Testing a trial state with one node for a linear-plus-quadratic potential on the line

(a) A particle on the line has H = −d²/dx² + V with V = 4x² + |x|/2 (ħ²/2m = 1). E₀ < E₁ < … are its levels among odd states. Writing ψ = xf(|x|) makes f a radial function in 3 dimensions, with ∇²f = f″ + 2f′/x and weight x². Below, x stands for |x|. The state f = (x − 3/5)φ with φ = e^(−2x) has as many nodes as the eigenfunction of E₁, and mean energy C. Prove or refute the claim E₁ ≤ C.
(b) As in (a), with V = 4x² + 2|x|.
(c) As in (a), with V = 4x² + 9|x| and f = (x − 1/2)φ.

Bounds are rounded outwards (lower ones down, upper ones up), and C is rounded towards E₁. Gaps and percentages come from the rounded numbers as printed.

(a) The variational principle covers the trial state only if it is orthogonal to the exact lowest state. Here f′/φ = 11/5 − 2x. Averaging over the normalized φ², ⟨xⁿ⁺¹⟩/⟨xⁿ⟩ = (n + 3)/4, so ⟨x⟩ = 3/4, ⟨x²⟩ = 3/4, ⟨x³⟩ = 15/16 and ⟨x⁴⟩ = 45/32. Then
  norm = ⟨x² − 6x/5 + 9/25⟩ = 3/4 − 9/10 + 9/25 = 21/100
  kinetic = ⟨4x² − 44x/5 + 121/25⟩ = 3 − 33/5 + 121/25 = 31/25
  potential = ⟨4x⁴ − 43x³/10 + 21x²/25 + 9x/50⟩ = 45/8 − 129/32 + 63/100 + 27/200 = 1887/800
so C = (31/25 + 1887/800)/(21/100) = 2879/168 > 17.13.

The isotonic potential V₀ = 4x² − 19/(400x²) has levels eₙ = 2(4n + 29/10). Since
  x²(V − V₀ − 21/50) = x³/2 − 21x²/50 + 19/400 = (1/2)x(x − 3/5)² + (9/50)(x − 1/2)² + 1/400 ≥ 0
min–max gives E₁ ≥ 69/5 + 21/50 = 711/50.

A second Ritz value is always an upper bound. Take φ = x e^(−3x) and the orthogonal χ = (x − 5/6)φ. Matrix elements are taken as (g, Hh) = ∫(g′h′ + Vgh). Averaging over the normalized φ², ⟨xⁿ⁺¹⟩/⟨xⁿ⟩ = (n + 5)/6, so ⟨1/x²⟩ = 3, ⟨1/x⟩ = 3/2, ⟨x⟩ = 5/6, ⟨x²⟩ = 5/6, ⟨x³⟩ = 35/36 and ⟨x⁴⟩ = 35/27. Then
  (φ, Hφ) = ⟨4x² + x/2 + 9 − 6/x + 1/x²⟩ = 10/3 + 5/12 + 9 − 9 + 3 = 27/4
  (φ, Hχ) = ⟨4x³ − 17x²/6 + 103x/12 − 33/2 + 7/x − 5/(6x²)⟩ = 35/9 − 85/36 + 515/72 − 33/2 + 21/2 − 5/2 = 13/72
  (χ, Hχ) = ⟨4x⁴ − 37x³/6 + 197x²/18 − 1919x/72 + 101/4 − 15/(2x) + 25/(36x²)⟩ = 140/27 − 1295/216 + 985/108 − 9595/432 + 101/4 − 45/4 + 25/12 = 943/432
  ‖χ‖² = ⟨x² − 5x/3 + 25/36⟩ = 5/6 − 25/18 + 25/36 = 5/36
The Ritz values solve (E − 27/4)(E − 943/60) = 169/720, so E₀ ≤ 337/30 − √((269/60)² + 169/720) < 6.73 and E₁ ≤ 337/30 + √((269/60)² + 169/720) < 15.75. That is less than C, so the claim is true here.

So 14.22 ≤ E₁ ≤ 15.75, a gap of 19% of the spacing E₁ − E₀ (8.20). Numerically (uncertified) E₁ ≈ 14.595. On the same scale the lower bound misses it by 4.6%, and the upper by 14%.

(b) Here f′/φ = 11/5 − 2x. Averaging over the normalized φ², ⟨xⁿ⁺¹⟩/⟨xⁿ⟩ = (n + 3)/4, so ⟨x⟩ = 3/4, ⟨x²⟩ = 3/4, ⟨x³⟩ = 15/16 and ⟨x⁴⟩ = 45/32. Then
  norm = ⟨x² − 6x/5 + 9/25⟩ = 3/4 − 9/10 + 9/25 = 21/100
  kinetic = ⟨4x² − 44x/5 + 121/25⟩ = 3 − 33/5 + 121/25 = 31/25
  potential = ⟨4x⁴ − 14x³/5 − 24x²/25 + 18x/25⟩ = 45/8 − 21/8 − 18/25 + 27/50 = 141/50
so C = (31/25 + 141/50)/(21/100) = 58/3 > 19.33.

Let ξ = P exp(−∫W dx) have one node in x > 0. States that vanish at ξ's node form a subspace of codimension one, on which Barta's argument works on each side, so E₁ ≥ inf U with U = Hξ/ξ = V + div W − W² + (2WP′ − ∇²P)/P and div W = W′ + 2W/x. W is chosen to cancel the pole, and primes mean d/dx. Take P = x − 3/4 and W = 2x − 1/6. Then
  2WP′ − ∇²P = 4x − 1/3 − 2/x = (4 + 8/(3x))(x − 3/4)
  V + div W − W² = 8x/3 + 215/36 − 1/(3x)
  U = 8x/3 + 359/36 + 7/(3x)
  x(U − 299/20) = 8x²/3 − 224x/45 + 7/3 = (8/3)(x − 14/15)² + 7/675 ≥ 0
so E₁ ≥ 299/20 = 14.95.

Take φ = x² e^(−4x) and the orthogonal χ = (x − 7/8)φ. Averaging over the normalized φ², ⟨xⁿ⁺¹⟩/⟨xⁿ⟩ = (n + 7)/8, so ⟨1/x²⟩ = 32/15, ⟨1/x⟩ = 4/3, ⟨x⟩ = 7/8, ⟨x²⟩ = 7/8, ⟨x³⟩ = 63/64 and ⟨x⁴⟩ = 315/256. Then
  (φ, Hφ) = ⟨4x² + 2x + 16 − 16/x + 4/x²⟩ = 7/2 + 7/4 + 16 − 64/3 + 128/15 = 169/20
  (φ, Hχ) = ⟨4x³ − 3x²/2 + 57x/4 − 34 + 20/x − 7/(2x²)⟩ = 63/16 − 21/16 + 399/32 − 34 + 80/3 − 112/15 = 47/160
  (χ, Hχ) = ⟨4x⁴ − 5x³ + 249x²/16 − 1615x/32 + 225/4 − 91/(4x) + 49/(16x²)⟩ = 315/64 − 315/64 + 1743/128 − 11305/256 + 225/4 − 91/3 + 98/15 = 2441/1280
  ‖χ‖² = ⟨x² − 7x/4 + 49/64⟩ = 7/8 − 49/32 + 49/64 = 7/64
The Ritz values solve (E − 169/20)(E − 2441/140) = 2209/2800, so E₀ ≤ 453/35 − √((629/140)² + 2209/2800) < 8.37 and E₁ ≤ 453/35 + √((629/140)² + 2209/2800) < 17.53. That is less than C, so the claim is true here.

So 14.95 ≤ E₁ ≤ 17.53, a gap of 29% of the spacing E₁ − E₀ (8.80). Numerically (uncertified) E₁ ≈ 16.346. On the same scale the lower bound misses it by 16%, and the upper by 13%.

(c) Here f′/φ = 2 − 2x. Averaging over the normalized φ², ⟨xⁿ⁺¹⟩/⟨xⁿ⟩ = (n + 3)/4, so ⟨x⟩ = 3/4, ⟨x²⟩ = 3/4, ⟨x³⟩ = 15/16 and ⟨x⁴⟩ = 45/32. Then
  norm = ⟨x² − x + 1/4⟩ = 3/4 − 3/4 + 1/4 = 1/4
  kinetic = ⟨4x² − 8x + 4⟩ = 3 − 6 + 4 = 1
  potential = ⟨4x⁴ + 5x³ − 8x² + 9x/4⟩ = 45/8 + 75/16 − 6 + 27/16 = 6
so C = (1 + 6)/(1/4) = 28.

Take P = x − 2/3 and W = 2x + 1/6. Then
  2WP′ − ∇²P = 4x + 1/3 − 2/x = (4 + 3/x)(x − 2/3)
  V + div W − W² = 25x/3 + 215/36 + 1/(3x)
  U = 25x/3 + 359/36 + 10/(3x)
  x(U − 61/3) = 25x²/3 − 373x/36 + 10/3 = (25/3)(x − 5/8)² + x/18 + 5/64 ≥ 0
so E₁ ≥ 61/3 > 20.3.

Take φ = x^(3/2) e^(−4x) and the orthogonal χ = (x − 3/4)φ. Averaging over the normalized φ², ⟨xⁿ⁺¹⟩/⟨xⁿ⟩ = (n + 6)/8, so ⟨1/x²⟩ = 16/5, ⟨1/x⟩ = 8/5, ⟨x⟩ = 3/4, ⟨x²⟩ = 21/32, ⟨x³⟩ = 21/32 and ⟨x⁴⟩ = 189/256. Then
  (φ, Hφ) = ⟨4x² + 9x + 16 − 12/x + 9/(4x²)⟩ = 21/8 + 27/4 + 16 − 96/5 + 36/5 = 107/8
  (φ, Hχ) = ⟨4x³ + 6x² + 37x/4 − 28 + 51/(4x) − 27/(16x²)⟩ = 21/8 + 63/16 + 111/16 − 28 + 102/5 − 27/5 = 1/2
  (χ, Hχ) = ⟨4x⁴ + 3x³ + 19x²/4 − 623x/16 + 157/4 − 99/(8x) + 81/(64x²)⟩ = 189/64 + 63/32 + 399/128 − 1869/64 + 157/4 − 99/5 + 81/20 = 299/128
  ‖χ‖² = ⟨x² − 3x/2 + 9/16⟩ = 21/32 − 9/8 + 9/16 = 3/32
The Ritz values solve (E − 107/8)(E − 299/12) = 8/3, so E₀ ≤ 919/48 − √((277/48)² + 8/3) < 13.2 and E₁ ≤ 919/48 + √((277/48)² + 8/3) < 25.2. That is less than C, so the claim is true here.

So 20.3 ≤ E₁ ≤ 25.2, a gap of 42% of the spacing E₁ − E₀ (11.6). Numerically (uncertified) E₁ ≈ 23.92. On the same scale the lower bound misses it by 31%, and the upper by 11%.